Anisotropic chiral two-photon Rabi model: lowest level of a sector

A doublet (σz = ±1, σ₊ = σ₋† = |↑⟩⟨↓|) couples to untruncated oscillators a and b. In units of a's quantum,
H = a†a + b†b + 0.5σz + 0.2(a²σ₊ + a†²σ₋) + 0.6(b†²σ₊ + b²σ₋).
Enclose the lowest energy E among the states that H connects to |0,0,↑⟩ (no quanta in a, none in b).

Bounds are rounded outwards (lower ones down, upper ones up). Gaps, misses and percentage errors come from the printed numbers.

b²σ₋ annihilates |0,0,↑⟩, and a†²σ₋ and b†²σ₊ alternately generate |0,0,↑⟩, |2,0,↓⟩, |2,2,↑⟩, |4,2,↓⟩, |4,4,↑⟩, …. In this chain d(n) = ⟨n|H|n⟩ and β(n) = ⟨n−1|H|n⟩², counting sites from 0.
|2j,2j,↑⟩: d(2j) = 2j + 2j + 0.5 = 4j + 0.5, β(2j) = 0.36(2j)(2j−1).
|2j+2,2j,↓⟩: d(2j+1) = (2j+2) + 2j − 0.5 = 4j + 1.5, β(2j+1) = 0.04(2j+2)(2j+1).
Thus d = 0.5, 1.5, 4.5, 5.5, 8.5, 9.5, 12.5, 13.5, … and β = 0, 0.08, 0.72, 0.48, 4.32, 1.2, 10.8, 2.24, ….

For any weight q > 0, a link can lower the energy by at most qψ(n)² + (β/q)ψ(n−1)², by a completed square. So H ≥ diag R, with R(n) = d(n) − q(n) − β(n+1)/q(n+1) and q(0) = 0. The weights q(2j) = 1.2(2j) and q(2j+1) = 0.4(2j+2) give
R(2j) = 4j + 0.5 − 1.2(2j) − 0.1(2j+1) = 1.4j + 0.4,
R(2j+1) = 4j + 1.5 − 0.4(2j+2) − 0.3(2j+1) = 2.6j + 0.4.
So R = 0.4, 0.4, 1.8, 3, 3.2, … and E ≥ R(0) = 0.4.

Now keep sites 0 to 3 exact. For the tail, q(2j) = 1.6(2j) and q(2j+1) = 2j+2 give
R(2j) = 4j + 0.5 − 1.6(2j) − 0.04(2j+1) = 0.72j + 0.46,
R(2j+1) = 4j + 1.5 − (2j+2) − 0.225(2j+1) = 1.55j − 0.725.
Beyond site 3, R(n) ≥ R(4) = 1.9 ≥ x = 0.4117, so there the pivots of H − x, eliminated inwards by p(n) = d(n) − x − β(n+1)/p(n+1), are at least q(n). From q(4) = 6.4, rounding down:
p(3): 5.0883 − 4.32/6.4 → 4.4133
p(2): 4.0883 − 0.48/4.4133 → 3.9795
p(1): 1.0883 − 0.72/3.9795 → 0.9073
p(0): 0.0883 − 0.08/0.9073 → 0.0001
All are positive, so E ≥ 0.4117. The state ψ = (100, −31, 7, −1) has Σψ² = 11011 and Σdψ² = 5000 + 1441.5 + 220.5 + 5.5 = 6667.5, and the links subtract 2(3100√0.08 + 217√0.72 + 7√0.48) ≥ 2131.5, so ⟨H⟩ ≤ (6667.5 − 2131.5)/11011 ≤ 0.412.

The coupling lowers the level by S = d(0) − E ≈ 0.0882. Each row is a separate certificate, whose pivots keep more digits than the worked ones.
last site kept | lower (pivots) | upper (chain cut there) | gap/S | time
1 | 0.407 | 0.426 | 0.22 | 3 ms
2 | 0.41177 | 0.41225 | 0.0054 | 3 ms
3 | 0.411821 | 0.411879 | 6.6e-4 | 3 ms
4 | 0.4118334 | 0.4118347 | 1.5e-5 | 3 ms
5 | 0.41183374 | 0.41183387 | 1.5e-6 | 3 ms
6 | 0.4118337730 | 0.4118337755 | 2.8e-8 | 3 ms

The bound 0.4 misses by 13% of S, of which 50% is ⟨R⟩ − R(0) and 50% the dropped squares. Uncertified, ⟨a†a⟩ ≈ 0.185, ⟨b†b⟩ ≈ 0.00822 and ⟨σz⟩ ≈ 0.823.

Second-order perturbation theory about site 0 gives 0.5 − 0.08/1 ≈ 0.4200, which is too high by 9.3% of S. Fourth order adds (0.08/1²)(0.08/1 − 0.72/4) ≈ −0.0080, and the sum, 0.4120, is too high by 0.19% of S.

With the couplings scaled by λ, new round weights, and the miss and S taken from each row's upper bound:
λ | bound from the least R | E | its miss/S
0.25 | 0.49375 | [0.49496, 0.49497] | 24%
0.5 | 0.47500 | [0.47949, 0.47950] | 22%
1.5 | 0.2000 | [0.2782, 0.2783] | 35%
2 | −0.100 | [0.046, 0.047] | 32%